# Decoupling the two spins with squares of Cholesky vectors: one N–H σ bond of piperidine with its N–H13 bond stretched to 1.40 Å

Piperidine (C₅H₁₁N, SMILES C1CCNCC1, with its heavy atoms numbered from the left), with its N–H13 bond stretched from 1.02 to 1.40 Å. We keep 2 electrons in 4 localized RHF/6-31G orbitals, and freeze the other 46. Filled in the mean field: 1 = σ(N–H13). Empty: 2 = σ*(N–H13), 3 = outer σ(N–H13), 4 = outer σ′(N–H13). Outer orbitals lie beyond the valence shells. The exchange integrals (pq|pq) listed below are rounded up, to keep the repulsion positive.

H = Σ h_pq E_pq + ½ Σ (pq|rs) (E_pq E_rs − δ_qr E_ps), where E_pq = a†_p↑ a_q↑ + a†_p↓ a_q↓. It is defined by these rounded integrals, in units of 5 millihartree, with h_pq = h_qp and (pq|rs) = (qp|rs) = (rs|pq). Any others are zero.
h11 = −229, h22 = −132, h33 = 11, h44 = 82, h12 = −6, h13 = −14, h14 = 16, h23 = −17, h24 = 1, h34 = 4
(11|11) = 118, (11|22) = 115, (11|33) = 87, (11|44) = 100, (22|22) = 121, (22|33) = 90, (22|44) = 101, (33|33) = 92, (33|44) = 73, (44|44) = 94
(12|12) = 36, (13|13) = 12, (14|14) = 13, (23|23) = 17, (24|24) = 22, (34|34) = 10
(11|12) = 6, (11|13) = 14, (11|14) = −16, (11|23) = −23, (11|24) = −7, (11|34) = −5, (22|12) = 4, (22|13) = 12, (22|14) = −22, (22|23) = −25, (22|24) = −7, (22|34) = −6, (33|12) = −20, (33|13) = 12, (33|14) = −11, (33|23) = −15, (33|24) = 11, (33|34) = −14, (44|12) = 11, (44|13) = 8, (44|14) = −13, (44|23) = −19, (44|24) = −10, (44|34) = −1
(12|13) = −9, (12|14) = −3, (12|23) = 2, (12|24) = −25, (12|34) = 15, (13|14) = −2, (13|23) = −11, (13|24) = 8, (13|34) = −7, (14|23) = 9, (14|24) = 4, (14|34) = 1, (23|24) = −2, (23|34) = 6, (24|34) = −11

Proved bounds are rounded outwards, and the gaps between them come from the printed numbers. Means, estimates and other approximate numbers below are rounded one at a time, so a list of them can miss its exact total in the last digit, and one that shows as zero may just be small. The bounds and gains that are used to compare choices come from unrounded coefficients, so a proof with rounded ones can differ from them. Choices that are combined are tuned again together, so their gains do not simply add.

The aim is to bound the lowest energy E of 2 electrons from below. Every level has a state with one electron of each spin. One spin then has 4 states, against 16 for both together. So the plan is to pay for the repulsion between opposite spins with squares, and to solve what is left for each spin exactly.

## A trial state

H is small enough to diagonalize numerically, so we use the ground state and its energy to choose a short trial state, allowing up to seven configurations and 26 determinants in all. For an upper bound, mix these configurations, where |↑00↓⟩ means a†_1↑ a†_4↓ acting on the vacuum, and so on:
φ1 = |2000⟩
φ2 = |0200⟩
φ3 = |0020⟩
φ4 = |0002⟩
φ5 = |↑00↓⟩ − |↓00↑⟩
The determinant |2000⟩ has the energy −2·229 + 118 = −340. By the Slater–Condon rules, the lower triangle of ⟨φi|H + 340|φj⟩ is
φ1: 0
φ2: 36, 197
φ3: 12, 17, 454
φ4: 13, 22, 10, 598
φ5: 0, −50, −14, 6, 612
Take ψ = 100 φ1 − 18 φ2 − 2 φ3 − φ4 − φ5. Then ⟨ψ|H + 340|ψ⟩ = −69934 and ⟨ψ|ψ⟩ = 10331, so E ≤ −340 − 69934/10331 ≤ −346.76.

## The repulsion between the spins

For one spin, let δn1 be the occupation of orbital 1 less its value in φ1, let T12 = a†_1 a_2 + a†_2 a_1, and so on, and let X_pq be δn_p for p = q and T_pq for p < q. Then
H = −118 + H↑ + H↓ + C, with C = Σ (pq|rs) X_pq↑ X_rs↓.
Here H↑ has all the terms that act only on up electrons, along with the mean field of the down electrons in φ1, and likewise H↓. Eliminate δn4, since the δn add up to zero, and factorize C by Cholesky's method, each time taking the largest remaining diagonal element among the T that excite φ1. With the vectors rounded, and their weights lowered to keep the rest positive,
C = 35.7 L1↑ L1↓ + 12.6 L2↑ L2↓ + 9.1 L3↑ L3↓ + C′
L1 = T12 − 0.14 δn1 − 0.19 δn2 − 0.86 δn3 − 0.25 T13 − 0.08 T14 + 0.06 T23 − 0.69 T24 + 0.42 T34
L2 = T14 − 0.27 δn1 − 0.75 δn2 − 0.04 δn3 − 0.01 T12 − 0.21 T13 + 0.72 T23 + 0.16 T24 + 0.17 T34
L3 = T13 + 0.44 δn1 + 0.03 δn2 − 0.41 δn3 − 0.01 T12 − 0.01 T14 − 0.93 T23 + 0.25 T24 − 0.3 T34
Exact elimination shows that the matrix of C′ is positive too, so C′ is a sum of more such terms.

## The plain squares

The square (L↑ + L↓)² shows that L↑ L↓ ≥ −½ L↑² − ½ L↓². Using this for every term cancels the repulsion within each spin too, and leaves each spin the one-electron operator
F = −141.5 − 82.5 δn1 + 119.5 δn3 + 212.5 δn4 + 4.5 T12 − 0.5 T13 + 14.5 T14 − 33 T23 − 6 T24 + 3.5 T34
Its lowest eigenvalue, rounded down and checked in exact arithmetic, gives Onsager's bound, E ≥ −118 − 2·142.5 = −403, which is about 56.24 below the upper bound. In φ1, each T_ia from a filled to an empty orbital has ⟨T_ia²⟩ = 1, so these squares have the mean Σ (ia|ia) = 36 + 12 + 13 = 61.

## Squares that nearly vanish

Let A be the anti-Hermitian partner of L, with a†_i a_a − a†_a a_i in place of each such T_ia, and no other terms. Then L + A annihilates φ1. For any w > 0 and any y,
w |L↑ + y A↑ + L↓/4w|² = ½ L↑ L↓ + w |L↑ + y A↑|² + L↓²/16w,
where |B|² = B†B, and the same square with the spins exchanged pays for the other half. The plain square has w = ¼ and y = 0. With y near 1, a larger w lowers φ1 less, but lowers the state that L excites more. Suppose that L has the weight K, and that the state excited by its first T lies Δ above φ1 in F. If nothing else mattered, the best values would be w = √(Δ² + K²)/4K and y = Δ/√(Δ² + K²), and would raise the bound by K + Δ − √(Δ² + K²).

That estimate takes each vector alone, and ignores all other states and terms. The last column is what each really adds to those above it, with every w and y tuned (computed, not proved).

| vector | K | Δ | estimated w | estimated gain | computed gain |
| --- | --- | --- | --- | --- | --- |
| L1 | 35.7 | 82.5 | 0.6 | 28.31 | 27.17 |
| L2 | 12.6 | 295 | 5.9 | 12.33 | 9.31 |
| L3 | 9.1 | 202 | 5.6 | 8.90 | 11.44 |

Treat L1, L2 and L3, and keep the plain squares for the rest. Each spin is then left with the matrix F − Σ K (w |L + y A|² + L²/16w − ½ L²). Rounding can spoil the best w and y, so for a proof we tune them three times, with different safety margins, and keep the best rounded set.
Tuning gives (w, y) = (0.46, 0.87) for L1, (w, y) = (0.97, 0.99) for L2 and (w, y) = (0.79, 1.1) for L3. With one spin's occupations written in a row, the diagonal elements of its matrix are then about
1000: −118.4, 0100: −114.0, 0010: 15.9, 0001: 106.0
Its lowest eigenvector has a weight of about 1.00 on the mean field, and its lowest eigenvalue is at least −118.58. So E ≥ −118 − 2·118.58 = −355.16.

The lower bound is at most 8.40 below the upper bound. Evaluating each nonnegative part in ψ shows where that slack lies.

| part | slack |
| --- | --- |
| the squares for L1 | 2.77 |
| the squares for L2 | 2.17 |
| the squares for L3 | 1.87 |
| the plain squares for the rest of C | 1.00 |
| each spin's matrix, above its lowest eigenvalue | 0.59 |

We also tried measuring each X in the squares from a new centre, found by a numerical search. A proof with the new centres raises the bound by only about 0.30, so keep the simpler one.

## Result

So −355.16 ≤ E ≤ −346.76 is proved for this Hamiltonian. The window is 8.40 wide (about 42 millihartree), against the 6.76 by which the upper bound lies below the mean-field determinant. Diagonalizing in floating point gives E ≈ −346.84, which isn't part of the proof.

# The same method for one S–O σ bond and four lone pairs of the anion CS[O-]

The anion CH₃OS⁻ (SMILES CS[O-]). Its heavy atoms lie in the xy plane. Bond lengths in Å: S–O 1.55. We keep 10 electrons in 6 localized RHF/6-31G* orbitals, and freeze the other 24. Filled in the mean field: 1 = σ(S–O), 2 = sp(S), 3 = p(O), 4 = pz(O), 5 = pz(S). Empty: 6 = σ*(S–O). The exchange integrals (pq|pq) listed below are rounded up, to keep the repulsion positive.

H = Σ h_pq E_pq + ½ Σ (pq|rs) (E_pq E_rs − δ_qr E_ps), where E_pq = a†_p↑ a_q↑ + a†_p↓ a_q↓. It is defined by these rounded integrals, in millihartree, with h_pq = h_qp and (pq|rs) = (qp|rs) = (rs|pq). Any others are zero.
h11 = −5168, h22 = −3610, h33 = −4336, h44 = −4405, h55 = −3302, h66 = −3880, h12 = −231, h13 = −26, h16 = 477, h23 = −84, h26 = −321, h36 = 37, h45 = −161
(11|11) = 766, (11|22) = 363, (11|33) = 590, (11|44) = 601, (11|55) = 384, (11|66) = 610, (22|22) = 573, (22|33) = 270, (22|44) = 264, (22|55) = 456, (22|66) = 389, (33|33) = 682, (33|44) = 642, (33|55) = 286, (33|66) = 515, (44|44) = 741, (44|55) = 287, (44|66) = 527, (55|55) = 462, (55|66) = 378, (66|66) = 547
(12|12) = 14, (13|13) = 54, (14|14) = 50, (15|15) = 17, (16|16) = 152, (23|23) = 4, (24|24) = 2, (25|25) = 89, (26|26) = 46, (34|34) = 35, (35|35) = 2, (36|36) = 26, (45|45) = 5, (46|46) = 26, (56|56) = 22
(11|12) = 27, (11|13) = −1, (11|16) = −103, (11|23) = 13, (11|26) = 73, (11|36) = −10, (11|45) = 24, (22|13) = 14, (22|16) = 72, (22|23) = −4, (22|26) = −23, (22|36) = 13, (22|45) = −6, (33|12) = 8, (33|13) = 3, (33|16) = −155, (33|23) = 9, (33|26) = 55, (33|36) = −15, (33|45) = 11, (44|12) = 6, (44|13) = 1, (44|16) = −170, (44|23) = 8, (44|26) = 56, (44|36) = −14, (44|45) = 11, (55|12) = 14, (55|16) = 61, (55|23) = −2, (55|26) = 8, (55|36) = 2, (55|45) = 1, (66|12) = 13, (66|13) = 4, (66|16) = −80, (66|23) = 6, (66|26) = 41, (66|36) = −7, (66|45) = 10
(12|13) = 5, (12|16) = 16, (12|23) = 5, (12|26) = 21, (12|45) = 5, (13|16) = −2, (13|26) = 5, (13|36) = −22, (14|15) = 15, (14|24) = −2, (14|25) = 15, (14|35) = −1, (14|46) = −26, (14|56) = 11, (15|24) = 1, (15|25) = 16, (15|35) = −1, (15|56) = 17, (16|23) = −1, (16|26) = −12, (16|36) = 8, (16|45) = 1, (23|26) = 9, (23|36) = 3, (23|45) = 2, (24|25) = −6, (24|35) = 1, (24|46) = 2, (24|56) = 2, (25|34) = 2, (25|35) = −5, (25|46) = 5, (25|56) = 17, (26|36) = −1, (26|45) = 9, (34|35) = 1, (34|46) = −1, (35|56) = −1, (46|56) = 2

The aim is to bound the lowest energy E of 10 electrons from below. Every level has a state with five electrons of each spin. One spin then has 6 states, against 36 for both together.

## A trial state

H is small enough to diagonalize numerically, so we use the ground state and its energy to choose a short trial state, allowing up to seven configurations and 26 determinants in all. For an upper bound, mix these configurations, where |↑↓2222⟩ means a†_1↑ a†_2↓ a†_3↑ a†_3↓ a†_4↑ a†_4↓ a†_5↑ a†_5↓ a†_6↑ a†_6↓ acting on the vacuum, and so on:
φ1 = |222220⟩
φ2 = |022222⟩
φ3 = |202222⟩
φ4 = |↑↓2222⟩ − |↓↑2222⟩
φ5 = |222022⟩
φ6 = |220222⟩
The determinant |222220⟩ has the energy −2·5168 − 2·3610 − 2·4336 − 2·4405 − 2·3302 + 766 + 573 + 682 + 741 + 462 + 4·363 + 4·590 + 4·601 + 4·384 + 4·270 + 4·264 + 4·456 + 4·642 + 4·286 + 4·287 − 2·14 − 2·54 − 2·50 − 2·17 − 2·4 − 2·2 − 2·89 − 2·35 − 2·2 − 2·5 = −22390. By the Slater–Condon rules, the lower triangle of ⟨φi|H + 22390|φj⟩ is
φ1: 0
φ2: 152, 1871
φ3: 46, 14, 1908
φ4: 24, −302, −248, 3194
φ5: 26, 50, 2, 4, 940
φ6: 26, 54, 4, 0, 35, 939
Take ψ = 50 φ1 − 4 φ2 − φ3 − φ4 − φ5 − φ6. Then ⟨ψ|H + 22390|ψ⟩ = −37961 and ⟨ψ|ψ⟩ = 2521, so E ≤ −22390 − 37961/2521 ≤ −22405.0.

## The repulsion between the spins

For one spin, let δn1 be the occupation of orbital 1 less its value in φ1, let T12 = a†_1 a_2 + a†_2 a_1, and so on, and let X_pq be δn_p for p = q and T_pq for p < q. Then
H = −11510 + H↑ + H↓ + C, with C = Σ (pq|rs) X_pq↑ X_rs↓.
Eliminate δn6, since the δn add up to zero, and factorize C by Cholesky's method, each time taking the largest remaining diagonal element among the T that excite φ1. With the vectors rounded, and their weights lowered to keep the rest positive,
C = 149 L1↑ L1↓ + 44 L2↑ L2↓ + 25 L3↑ L3↓ + 25 L4↑ L4↓ + 21 L5↑ L5↓ + C′
L1 = T16 − 0.15 δn1 + δn2 − 0.49 δn3 − 0.59 δn4 + 0.93 δn5 + 0.11 T12 − 0.01 T13 − 0.01 T23 − 0.08 T26 + 0.05 T36 + 0.01 T45
L2 = T26 + 0.67 δn1 − 1.16 δn2 + 0.18 δn3 + 0.18 δn4 − 0.49 δn5 + 0.5 T12 + 0.11 T13 + 0.2 T23 − 0.01 T36 + 0.2 T45
L3 = T46 − T14 + 0.08 T24 + 0.19 T25 − 0.04 T34 + 0.08 T56
L4 = T36 − 0.06 δn1 + 0.47 δn2 − 0.17 δn3 − 0.1 δn4 + 0.07 δn5 − 0.02 T12 − 0.85 T13 + 0.02 T16 + 0.12 T23
L5 = T56 + 0.6 T14 + 0.78 T15 + 0.08 T24 + 0.76 T25 − 0.05 T35
Exact elimination shows that the matrix of C′ is positive too, so C′ is a sum of more such terms.

## The plain squares

The square (L↑ + L↓)² shows that L↑ L↓ ≥ −½ L↑² − ½ L↓². Using this for every term cancels the repulsion within each spin too, and leaves each spin the one-electron operator
F = −5576 − 286.5 δn1 − 122 δn2 + 202.5 δn3 + 235.5 δn4 + 149.5 δn5 + 548.5 δn6 − 135.5 T12 + T13 − 16.5 T16 − 38 T23 − 11 T26 − 2.5 T36 − 91 T45
Its lowest eigenvalue, rounded down and checked in exact arithmetic, gives Onsager's bound, E ≥ −11510 − 2·5576.5 = −22663, which is about 258.0 below the upper bound. In φ1, each T_ia from a filled to an empty orbital has ⟨T_ia²⟩ = 1, so these squares have the mean Σ (ia|ia) = 152 + 46 + 26 + 26 + 22 = 272.

## Squares that nearly vanish

The last column is what each really adds to those above it, with every w and y tuned (computed, not proved).

| vector | K | Δ | estimated w | estimated gain | computed gain |
| --- | --- | --- | --- | --- | --- |
| L1 | 149 | 835 | 1.4 | 135.8 | 135.3 |
| L2 | 44 | 670.5 | 3.8 | 42.6 | 29.8 |
| L3 | 25 | 313 | 3.1 | 24.0 | 27.8 |
| L4 | 25 | 346 | 3.5 | 24.1 | 22.3 |
| L5 | 21 | 399 | 4.8 | 20.4 | 17.7 |

Treat L1, L2, L3, L4 and L5, and keep the plain squares for the rest.
Tuning gives (w, y) = (0.95, 0.98) for L1, (w, y) = (1.03, 0.95) for L2, (w, y) = (0.94, 1.01) for L3, (w, y) = (1.14, 1.02) for L4 and (w, y) = (1.2, 0.97) for L5. With one spin's occupations written in a row, the diagonal elements of its matrix are then about
111110: −5460, 111101: −5359, 111011: −5394, 110111: −5370, 101111: −5196, 011111: −5293
Its lowest eigenvector has a weight of about 1.00 on the mean field, and its lowest eigenvalue is at least −5460.2. So E ≥ −11510 − 2·5460.2 = −22430.4.

The lower bound is at most 25.4 below the upper bound.

| part | slack |
| --- | --- |
| the squares for L1 | 3.4 |
| the squares for L2 | 4.8 |
| the squares for L3 | 2.9 |
| the squares for L4 | 2.3 |
| the squares for L5 | 2.5 |
| the plain squares for the rest of C | 7.9 |
| each spin's matrix, above its lowest eigenvalue | 1.6 |

We also tried measuring each X in the squares from a new centre, found by a numerical search. A proof with the new centres raises the bound by only about 0.4, so keep the simpler one.

## Result

So −22430.4 ≤ E ≤ −22405.0 is proved for this Hamiltonian. The window is 25.4 millihartree wide, against the 15 by which the upper bound lies below the mean-field determinant. Diagonalizing in floating point gives E ≈ −22405.7, which isn't part of the proof.

# The same method for 4 electrons in 6 orbitals of TiH₄

TiH₄, tetrahedral at the metal. Bond lengths in Å: Ti–H2, Ti–H3 1.73. We keep 4 electrons in 6 localized RHF/def2-SVP orbitals, and freeze the other 22. Filled in the mean field: 1 = σ(Ti–H2), 2 = σ(Ti–H3). Empty: 3 = dz²(Ti), 4 = dx²−y²(Ti), 5 = σ*(Ti–H2), 6 = σ*(Ti–H3). The exchange integrals (pq|pq) listed below are rounded up, to keep the repulsion positive.

H = Σ h_pq E_pq + ½ Σ (pq|rs) (E_pq E_rs − δ_qr E_ps), where E_pq = a†_p↑ a_q↑ + a†_p↓ a_q↓. It is defined by these rounded integrals, in units of 5 millihartree, with h_pq = h_qp and (pq|rs) = (qp|rs) = (rs|pq). Any others are zero.
h11 = −295, h22 = −295, h33 = −269, h44 = −269, h55 = −226, h66 = −226, h13 = −1, h15 = −3, h16 = 9, h23 = −1, h25 = 9, h26 = −3, h35 = 4, h36 = 4, h56 = 25
(11|11) = 107, (11|22) = 48, (11|33) = 72, (11|44) = 72, (11|55) = 82, (11|66) = 61, (22|22) = 107, (22|33) = 72, (22|44) = 72, (22|55) = 61, (22|66) = 82, (33|33) = 127, (33|44) = 116, (33|55) = 95, (33|66) = 95, (44|44) = 127, (44|55) = 95, (44|66) = 95, (55|55) = 92, (55|66) = 77, (66|66) = 92
(12|12) = 1, (13|13) = 2, (14|14) = 2, (15|15) = 23, (16|16) = 2, (23|23) = 2, (24|24) = 2, (25|25) = 2, (26|26) = 23, (34|34) = 6, (35|35) = 3, (36|36) = 3, (45|45) = 3, (46|46) = 3, (56|56) = 5
(11|12) = −1, (11|15) = −17, (11|16) = −4, (11|25) = −3, (11|26) = 10, (11|36) = −2, (11|56) = −3, (22|12) = −1, (22|15) = 10, (22|16) = −3, (22|25) = −4, (22|26) = −17, (22|35) = −2, (22|56) = −3, (33|12) = −3, (33|13) = 1, (33|15) = 21, (33|16) = −7, (33|23) = 1, (33|25) = −7, (33|26) = 21, (33|56) = −13, (44|12) = −3, (44|13) = −1, (44|15) = 21, (44|16) = −5, (44|23) = −1, (44|25) = −5, (44|26) = 21, (44|56) = −11, (55|12) = −2, (55|15) = 5, (55|16) = −6, (55|23) = −1, (55|25) = −4, (55|26) = 15, (55|36) = −1, (55|56) = −8, (66|12) = −2, (66|13) = −1, (66|15) = 15, (66|16) = −4, (66|25) = −6, (66|26) = 5, (66|35) = −1, (66|56) = −8
(12|15) = −1, (12|16) = 1, (12|25) = 1, (12|26) = −1, (12|56) = 1, (13|26) = −1, (13|35) = 1, (14|34) = −1, (14|45) = 1, (15|16) = −1, (15|23) = −1, (15|25) = −2, (15|26) = 5, (15|56) = −5, (16|25) = 1, (16|26) = −2, (16|56) = 2, (23|36) = 1, (24|34) = −1, (24|46) = 1, (25|26) = −1, (25|56) = 2, (26|56) = −5, (45|46) = −1

The aim is to bound the lowest energy E of 4 electrons from below. Every level has a state with two electrons of each spin. One spin then has 15 states, against 225 for both together.

## A trial state

H is small enough to diagonalize numerically, so we use the ground state and its energy to choose a short trial state, allowing up to seven configurations and 26 determinants in all. For an upper bound, mix these configurations, where |2↑000↓⟩ means a†_1↑ a†_1↓ a†_2↑ a†_6↓ acting on the vacuum, and so on:
φ1 = |220000⟩
φ2 = |200002⟩ + |020020⟩
φ3 = |2↑000↓⟩ − |2↓000↑⟩ + |↑200↓0⟩ − |↓200↑0⟩
φ4 = |↑↑00↓↓⟩ + |↑↓00↑↓⟩ − 2|↑↓00↓↑⟩ − 2|↓↑00↑↓⟩ + |↓↑00↓↑⟩ + |↓↓00↑↑⟩
φ5 = |↑↓0020⟩ − |↓↑0020⟩ + |↑↓0002⟩ − |↓↑0002⟩
φ6 = |2000↑↓⟩ − |2000↓↑⟩ + |0200↑↓⟩ − |0200↓↑⟩
φ7 = |2↑00↓0⟩ − |2↓00↑0⟩ + |↑2000↓⟩ − |↓2000↑⟩
The determinant |220000⟩ has the energy −2·295 − 2·295 + 107 + 107 + 4·48 − 2·1 = −776. By the Slater–Condon rules, the lower triangle of ⟨φi|H + 776|φj⟩ is
φ1: 0
φ2: 46, 346
φ3: −4, 84, 404
φ4: −30, −48, −48, 2004
φ5: 8, −12, 20, 144, 564
φ6: −4, 48, −24, −36, −8, 740
φ7: 0, −16, 64, 48, 20, 128, 288
Take ψ = 200 φ1 − 28 φ2 + 9 φ3 + 3 φ4 − 4 φ5 + 4 φ6 − 5 φ7. Then ⟨ψ|H + 776|ψ⟩ = −308248 and ⟨ψ|ψ⟩ = 42228, so E ≤ −776 − 308248/42228 ≤ −783.29.

## The repulsion between the spins

For one spin, let δn1 be the occupation of orbital 1 less its value in φ1, let T12 = a†_1 a_2 + a†_2 a_1, and so on, and let X_pq be δn_p for p = q and T_pq for p < q. Then
H = −310 + H↑ + H↓ + C, with C = Σ (pq|rs) X_pq↑ X_rs↓.
Eliminate δn6, since the δn add up to zero, and factorize C by Cholesky's method, each time taking the largest remaining diagonal element among the T that excite φ1. Stop at a limit of seven vectors. With the vectors rounded, and their weights lowered to keep the rest positive,
C = 22.8 L1↑ L1↓ + 21.7 L2↑ L2↓ + 1.9 L3↑ L3↓ + 1.9 L4↑ L4↓ + 1.9 L5↑ L5↓ + 1.9 L6↑ L6↓ + 1.8 L7↑ L7↓ + C′
L1 = T15 − 1.39 δn1 − 0.22 δn2 + 0.26 δn3 + 0.26 δn4 − 0.43 δn5 − 0.04 T12 − 0.04 T16 − 0.04 T23 − 0.09 T25 + 0.22 T26 − 0.22 T56
L2 = T26 + 0.55 δn1 − 0.95 δn2 + 0.67 δn3 + 0.67 δn4 + 0.56 δn5 − 0.04 T12 − 0.05 T13 − 0.08 T16 + 0.01 T23 − 0.03 T25 − 0.18 T56
L3 = T14 − 0.5 T34 + 0.5 T45
L4 = T24 − 0.5 T34 + 0.5 T46
L5 = T23 − 0.71 δn1 + 0.56 δn3 − 0.46 δn4 − 0.77 δn5 − 0.01 T12 + 0.01 T13 − 0.04 T15 − 0.01 T16 − 0.04 T25 − 0.01 T26 + 0.51 T36 − 0.08 T56
L6 = T13 + 0.83 δn1 − 0.02 δn2 + 1.4 δn3 + 0.38 δn4 + 0.83 δn5 − 0.02 T12 − 0.04 T16 − 0.02 T25 + 0.04 T26 + 0.51 T35 − 0.1 T56
L7 = T16 − 0.14 δn1 − 0.47 δn2 − 0.81 δn3 + 0.23 δn4 − 0.75 δn5 + 0.49 T12 − 0.01 T13 − 0.05 T15 + 0.47 T25 − 0.03 T26 + 0.02 T35 + 0.01 T36 + 0.81 T56
Exact elimination shows that the matrix of C′ is positive too, so C′ is a sum of more such terms.

## The plain squares

The square (L↑ + L↓)² shows that L↑ L↓ ≥ −½ L↑² − ½ L↓². Using this for every term cancels the repulsion within each spin too, and leaves each spin the one-electron operator
F = −262 − 53.5 δn1 − 53.5 δn2 − 52.5 δn3 − 52.5 δn4 − 4 δn5 − 4 δn6 − T12 − T13 − 13.5 T15 + 2 T16 − T23 + 2 T25 − 13.5 T26 + 22.5 T56
Its lowest eigenvalue, rounded down and checked in exact arithmetic, gives Onsager's bound, E ≥ −310 − 2·271.47 = −852.94, which is about 69.65 below the upper bound. In φ1, each T_ia from a filled to an empty orbital has ⟨T_ia²⟩ = 1, so these squares have the mean Σ (ia|ia) = 2 + 2 + 23 + 2 + 2 + 2 + 2 + 23 = 58.

## Squares that nearly vanish

The last column is what each really adds to those above it, with every w and y tuned (computed, not proved).

| vector | K | Δ | estimated w | estimated gain | computed gain |
| --- | --- | --- | --- | --- | --- |
| L1 | 22.8 | 49.5 | 0.6 | 17.80 | 9.46 |
| L2 | 21.7 | 49.5 | 0.6 | 17.15 | 9.47 |
| L3 | 1.9 | 1 | 0.3 | 0.75 | 0.33 |
| L4 | 1.9 | 1 | 0.3 | 0.75 | 0.10 |
| L5 | 1.9 | 1 | 0.3 | 0.75 | 0.03 |
| L6 | 1.9 | 1 | 0.3 | 0.75 | 0.01 |
| L7 | 1.8 | 49.5 | 6.9 | 1.77 | 0.15 |

Treat L1 and L2, and keep the plain squares for the rest.
Tuning gives (w, y) = (0.26, 0.8) for L1 and (w, y) = (0.27, 0.78) for L2. With one spin's occupations written in a row, the lowest diagonal elements of its matrix are then about
110000: −250.4, 101000: −255.4, 011000: −255.2, 100100: −255.3, 010100: −255.1, 001100: −260.2, 001010: −225.1, 001001: −225.1
Its lowest eigenvector has a weight of about 0.13 on the mean field, and its lowest eigenvalue is at least −262.01. So E ≥ −310 − 2·262.01 = −834.02.

The lower bound is at most 50.73 below the upper bound.

| part | slack |
| --- | --- |
| the squares for L1 | 7.66 |
| the squares for L2 | 7.03 |
| the plain squares for the rest of C | 13.53 |
| each spin's matrix, above its lowest eigenvalue | 22.50 |
| rounding of the total and of the rows above | 0.01 |

## Recentring

Each spin can now move away from the mean field without paying for the repulsion between the two spins' displacements. To make it pay, measure each X from a new centre x. Then
C = Σ (pq|rs) [(X↑ − x)_pq (X↓ − x)_rs + x_pq (X↑ + X↓ − x)_rs].
Treat the first term as before, with the same A, and give each spin its own linear term and half of the constant. The best centres are the means of the X in the lowest state, or mixture of states, that results.

In the present eigenvector, the largest means are about −0.58 for δn1, −0.61 for δn2 and 0.81 for δn3. With every vector treated, and the centres tuned to suit, going back to the plain square would lose about 1.04 for L3, 0.99 for L4, 0.90 for L5, 0.95 for L6 and 1.13 for L7 (computed, not proved). So treat L3 and L7 too. For that choice, a numerical search leads to the centres −0.11 for δn1, −0.09 for δn2, 0.06 for δn3, 0.06 for δn4, 0.03 for δn5, 0.05 for δn6, 0.03 for T12, 0.18 for T13, −0.05 for T15, 0.03 for T16, 0.14 for T23, 0.01 for T25, −0.02 for T26, −0.02 for T35, −0.01 for T36 and −0.07 for T56.
Tuning gives (w, y) = (0.37, 0.86) for L1, (w, y) = (0.42, 0.91) for L2, (w, y) = (0.48, 0.85) for L3 and (w, y) = (0.41, 0.94) for L7. With one spin's occupations written in a row, the lowest diagonal elements of its matrix are then about
110000: −246.3, 101000: −242.0, 011000: −239.5, 100100: −244.1, 010100: −243.2, 001100: −240.7, 100001: −225.7, 000101: −225.2
Its lowest eigenvector has a weight of about 0.93 on the mean field, and its lowest eigenvalue is at least −246.72. So E ≥ −310 − 2·246.72 = −803.44.

The lower bound is at most 20.15 below the upper bound.

| part | slack |
| --- | --- |
| the squares for L1 | 3.80 |
| the squares for L2 | 3.01 |
| the squares for L3 | 0.56 |
| the squares for L7 | 0.73 |
| the plain squares for the rest of C | 10.12 |
| each spin's matrix, above its lowest eigenvalue | 1.92 |
| rounding of the total and of the rows above | 0.01 |

## Result

So −803.44 ≤ E ≤ −783.29 is proved for this Hamiltonian. The window is 20.15 wide (about 101 millihartree), against the 7.29 by which the upper bound lies below the mean-field determinant. Diagonalizing in floating point gives E ≈ −783.71, which isn't part of the proof.